A Schur complement for two electrons on a ring of seven sites

The bonds ⟨ij⟩ are 1–2, 1–7, 2–3, 3–4, 4–5, 5–6, 6–7. An up and a down electron hop with amplitude −t, and have energy U on the same site and V on bonded sites. Enclose the lowest eigenvalue E₀ for
  (a) t = 1; U = 2; V = −4
  (b) t = 1; U = 2; V = 0
  (c) t = 1; U = 3; V = 1
  (d) t = 1; U = 2; V = 1

Bounds, including intermediate ones, are rounded outwards (lower ones down, upper ones up). Percentages come from the rounded numbers as printed.

(a) Let ψ depend on the particles' sites, in the order named. No off-diagonal element is positive, so by Perron–Frobenius some ground state is nonnegative and has every symmetry. Up to the site permutations (1 2 3 4 5 6 7) and (1 2)(3 7)(4 6), and exchanging the electrons, the amplitudes (with their weights) are ψ₁ on [1,1] (7), ψ₂ on [1,2] (14), ψ₃ on [1,3] (14), ψ₄ on [1,4] (14). The weight w counts the configurations that share an amplitude. H is symmetric for the squared norm Σ wψ², and ⟨H⟩ = Σ wψ(Hψ)/Σ wψ². On the amplitudes, H acts as
  (Hψ)₁ = 2ψ₁ − 4ψ₂
  (Hψ)₂ = −2ψ₁ − 4ψ₂ − 2ψ₃
  (Hψ)₃ = −2ψ₂ − 2ψ₄
  (Hψ)₄ = −2ψ₃ − 2ψ₄

Single out ψ₂, which has the lowest diagonal entry. Call its index a, and write Hₐₖ for the coefficient of ψₖ in (Hψ)ₐ. The block Q of the other amplitudes has no positive off-diagonal element. So for any positive vector u, it exceeds the diagonal matrix of the ratios dₖ = (Qu)ₖ/uₖ by a sum of squares. Eliminating those amplitudes then proves H ≥ E, if E is below every dₖ and Σₖ HₐₖHₖₐ/(dₖ − E) ≤ Hₐₐ − E. With u = (1, …, 1) the ratios are 2, −2, −4, and E = −6 passes:
  8/(2 + 6) + 4/(−2 + 6) ≤ 2.0000 ≤ −4 + 6 = 2.

With u = (16, 13, 7) the ratios are 2, −14/13, −40/7, and E = −5.86 passes:
  8/(2 + 5.86) + 4/(−14/13 + 5.86) ≤ 1.8541 ≤ −4 + 5.86 = 1.86.

For an upper bound, ψ = (5, 10, 4, 2) has Hψ = (−30, −58, −24, −12) and ⟨H⟩ = (−1050 − 8120 − 1344 − 336)/(175 + 1400 + 224 + 56) = −310/53 ≤ −5.8490. Second-order perturbation theory, Hₐₐ − Σₖ HₐₖHₖₐ/(Hₖₖ − Hₐₐ), gives −4 − 4/3 − 1 ≈ −6.333, provably too low.

Hence −5.86 ≤ E₀ ≤ −5.8490, a gap of 0.59% of the trial energy's depth below the best unsymmetrized configuration (at −4). Numerically (uncertified) E₀ ≈ −5.8504, so the lower bound has 87% of the slack.

(b) Now
  (Hψ)₁ = 2ψ₁ − 4ψ₂
  (Hψ)₂ = −2ψ₁ − 2ψ₃
  (Hψ)₃ = −2ψ₂ − 2ψ₄
  (Hψ)₄ = −2ψ₃ − 2ψ₄

Single out ψ₄. With u = (20, 29, 35) the ratios are −19/5, −110/29, −58/35, and E = −3.84 passes:
  4/(−58/35 + 3.84) ≤ 1.8325 ≤ −2 + 3.84 = 1.84.

For an upper bound, ψ = (4, 6, 7, 8) has Hψ = (−16, −22, −28, −30) and ⟨H⟩ = (−448 − 1848 − 2744 − 3360)/(112 + 504 + 686 + 896) = −600/157 ≤ −3.8216. Second-order perturbation theory gives −2 − 2 = −4, provably too low.

Hence −3.84 ≤ E₀ ≤ −3.8216, a gap of 0.48% of the trial energy's depth below the best unsymmetrized configuration (at 0). Numerically E₀ ≈ −3.8245, so the lower bound has 84% of the slack.

(c) Now
  (Hψ)₁ = 3ψ₁ − 4ψ₂
  (Hψ)₂ = −2ψ₁ + ψ₂ − 2ψ₃
  (Hψ)₃ = −2ψ₂ − 2ψ₄
  (Hψ)₄ = −2ψ₃ − 2ψ₄

Single out ψ₄. With u = (1, …, 1) the ratios are −1, −3, −2, and E = −4 passes:
  4/(−2 + 4) ≤ 2.0000 ≤ −2 + 4 = 2.

With u = (8, 13, 22) the ratios are −7/2, −47/13, −13/11, and E = −3.64 passes:
  4/(−13/11 + 3.64) ≤ 1.6273 ≤ −2 + 3.64 = 1.64.

For an upper bound, ψ = (2, 3, 5, 6) has Hψ = (−6, −11, −18, −22) and ⟨H⟩ = (−84 − 462 − 1260 − 1848)/(28 + 126 + 350 + 504) = −29/8 = −3.625. Second-order perturbation theory gives −2 − 2 = −4, provably too low.

Hence −3.64 ≤ E₀ ≤ −3.625, a gap of 0.41% of the trial energy's depth below the best unsymmetrized configuration (at 0). Numerically E₀ ≈ −3.6274, so the lower bound has 84% of the slack.

(d) Now
  (Hψ)₁ = 2ψ₁ − 4ψ₂
  (Hψ)₂ = −2ψ₁ + ψ₂ − 2ψ₃
  (Hψ)₃ = −2ψ₂ − 2ψ₄
  (Hψ)₄ = −2ψ₃ − 2ψ₄

Single out ψ₄. With u = (1, …, 1) the ratios are −2, −3, −2, and E = −4 passes:
  4/(−2 + 4) ≤ 2.0000 ≤ −2 + 4 = 2.

With u = (3, 4, 6) the ratios are −10/3, −7/2, −4/3, and E = −3.7 passes:
  4/(−4/3 + 3.7) ≤ 1.6902 ≤ −2 + 3.7 = 1.7.

For an upper bound, ψ = (2, 3, 5, 6) has Hψ = (−8, −11, −18, −22) and ⟨H⟩ = (−112 − 462 − 1260 − 1848)/(28 + 126 + 350 + 504) = −263/72 ≤ −3.6527. Second-order perturbation theory gives −2 − 2 = −4, provably too low.

Hence −3.7 ≤ E₀ ≤ −3.6527, a gap of 1.3% of the trial energy's depth below the best unsymmetrized configuration (at 0). Numerically E₀ ≈ −3.6538, so the lower bound has 98% of the slack.